Building the Kantorovich potential of three electrons on 11 sites of a diamond lattice

A finite lattice model has three electrons, at most one per site. With coordinates in units of 1/√3, the sites are A (2,2,0), B (2,6,0), C (1,1,1), D (3,3,1), E (1,5,1), F (3,7,1), G (4,2,2), H (2,4,2), J (0,6,2), K (3,1,3), L (4,0,4). The Coulomb pair energy 120/r is rounded to w = 120, 73, 63, 52, 48, 42, 40, 37, 35, 33, 32, 28, 27 at squared distances r² = 1, 8/3, 11/3, 16/3, 19/3, 8, 9, 32/3, 35/3, 40/3, 43/3, 56/3, 59/3. The mean occupations are ρ = A 0.3, B 0.1, C 0.2, D 0.4, E 0.2, F 0.1, G 0.7, H 0.3, J 0.1, K 0.4, L 0.2. A plan is a mixture of configurations (lists of occupied sites) with these means, and V is the least mean repulsion of any plan. No quantum state with these occupations has less.

The pair energies are
   B   C   D   E   F   G   H   J   K   L
A 52 120 120  63  40  73  73  42  63  42
B     40  63 120 120  42  73  73  35  28
C         73  52  33  63  63  40  73  48
D             73  52 120 120  48  73  48
E                 73  48 120 120  42  32
F                     40  63  63  33  27
G                         73  37 120  73
H                             73  63  42
J                                 35  28
K                                    120

Given any potential u on the sites, call a configuration's repulsion minus its sum of u its net energy. If c is the lowest of the 165 net energies, averaging gives V ≥ c + Σ u_i ρ_i. Start from the potential of ρ less the one unit of charge nearest the site (its own first), rounded: u = A 125, B 85, C 116, D 168, E 101, F 76, G 153, H 133, J 76, K 136, L 91. The lowest is DJK, with c = 156 − 168 − 76 − 136 = −224, so V ≥ −224 + 391.4 = 167.4.

If every lowest configuration has at most k electrons in a set S, but ρ(S) > k, raising u on S by δ gains δ(ρ(S) − k), until a fuller configuration ties. Each step scans many sets for an S with a large gain. It lists the configurations that are lowest, then one that ties with them soonest and its present net energy.
1. S = AGL has ρ = 1.2 but gets none from DJK. AGJ has 2 there, at 152 − 125 − 153 − 76 = −202, so δ = 22/2 = 11. Now u = (136, 85, 116, 168, 101, 76, 164, 133, 76, 136, 102), c = −224, V ≥ 180.6.
2. S = ACDEGHKL has ρ = 2.7 but gets 2 from AGJ, DJK. CEG has 3 there, at 163 − 116 − 101 − 164 = −218, so δ = 6. Now u = (142, 85, 122, 174, 107, 76, 170, 139, 76, 142, 108), c = −236, V ≥ 184.8.
3. S = GK has ρ = 1.1 but gets at most 1 from AGJ, CEG, DEL, DJK. EGK has 2 there, at 210 − 107 − 170 − 142 = −209, so δ = 27. Now u = (142, 85, 122, 174, 107, 76, 197, 139, 76, 169, 108), c = −263, V ≥ 187.5.
4. S = ABCDGHKL has ρ = 2.6 but gets 2 from AGJ, CEG, DJK, EGK. AGH has 3 there, at 219 − 142 − 197 − 139 = −259, so δ = 4. Now u = (146, 89, 126, 178, 107, 76, 201, 143, 76, 173, 112), c = −271, V ≥ 189.9.
5. S = DG has ρ = 1.1 but gets 1 from AGH, AGJ, AGL, BCG, CEG, CGH, DJK, EGK. DGJ has 2 there, at 205 − 178 − 201 − 76 = −250, so δ = 21. Now u = (146, 89, 126, 199, 107, 76, 222, 143, 76, 173, 112), c = −292, V ≥ 192.
6. S = BFHKL has ρ = 1.1 but gets at most 1 from AGH, AGJ, AGL, BCG, CEG, CGH, DGJ, DGL, DJK, EGK. BDK has 2 there, at 171 − 89 − 199 − 173 = −290, so δ = 2. Now u = (146, 91, 126, 199, 107, 78, 222, 145, 76, 175, 114), c = −294, V ≥ 192.2.
7. S = ACDE has ρ = 1.1 but gets 1 from AGH, AGL, BCG, BDK, CGH, DFK, DGL, DJK, EGK. DEK has 2 there, at 188 − 199 − 107 − 175 = −293, so δ = 1. Now u = (147, 91, 127, 200, 108, 78, 222, 145, 76, 175, 114), c = −295, V ≥ 192.3.

The lowest configurations can now be mixed into ρ, and such a plan attains the bound:
probability | configuration | repulsion | sum of u
0.2 | AGH | 73 + 73 + 73 = 219 | 514
0.1 | AGL | 73 + 42 + 73 = 188 | 483
0.1 | BCG | 40 + 42 + 63 = 145 | 440
0.1 | CGH | 63 + 63 + 73 = 199 | 494
0.1 | DEK | 73 + 73 + 42 = 188 | 483
0.1 | DFK | 52 + 73 + 33 = 158 | 453
0.1 | DGL | 120 + 48 + 73 = 241 | 536
0.1 | DJK | 48 + 73 + 35 = 156 | 451
0.1 | EGK | 48 + 42 + 120 = 210 | 505
Hence V = 0.2·219 + 0.1·188 + 0.1·145 + 0.1·199 + 0.1·188 + 0.1·158 + 0.1·241 + 0.1·156 + 0.1·210 = 192.3, which is 102.09 below the mean field, Σ_{i<j} w_ij ρ_i ρ_j = 294.39. Relative to that 102.09, the gap was 24% initially, 7.3% after step 2, 2.4% after step 4 and 0.098% after step 6.

A state with this density exceeds V by its mean net energy above c. The next configurations are AFG (1 above), CEG (1 above), ABG (2 above), AEG (2 above), AGJ (2 above) and CDG (2 above), which ties with two others. So any state with this density, quantum or classical, whose repulsion is at most 192.4 has at least 90% of its probability on the ten lowest ones.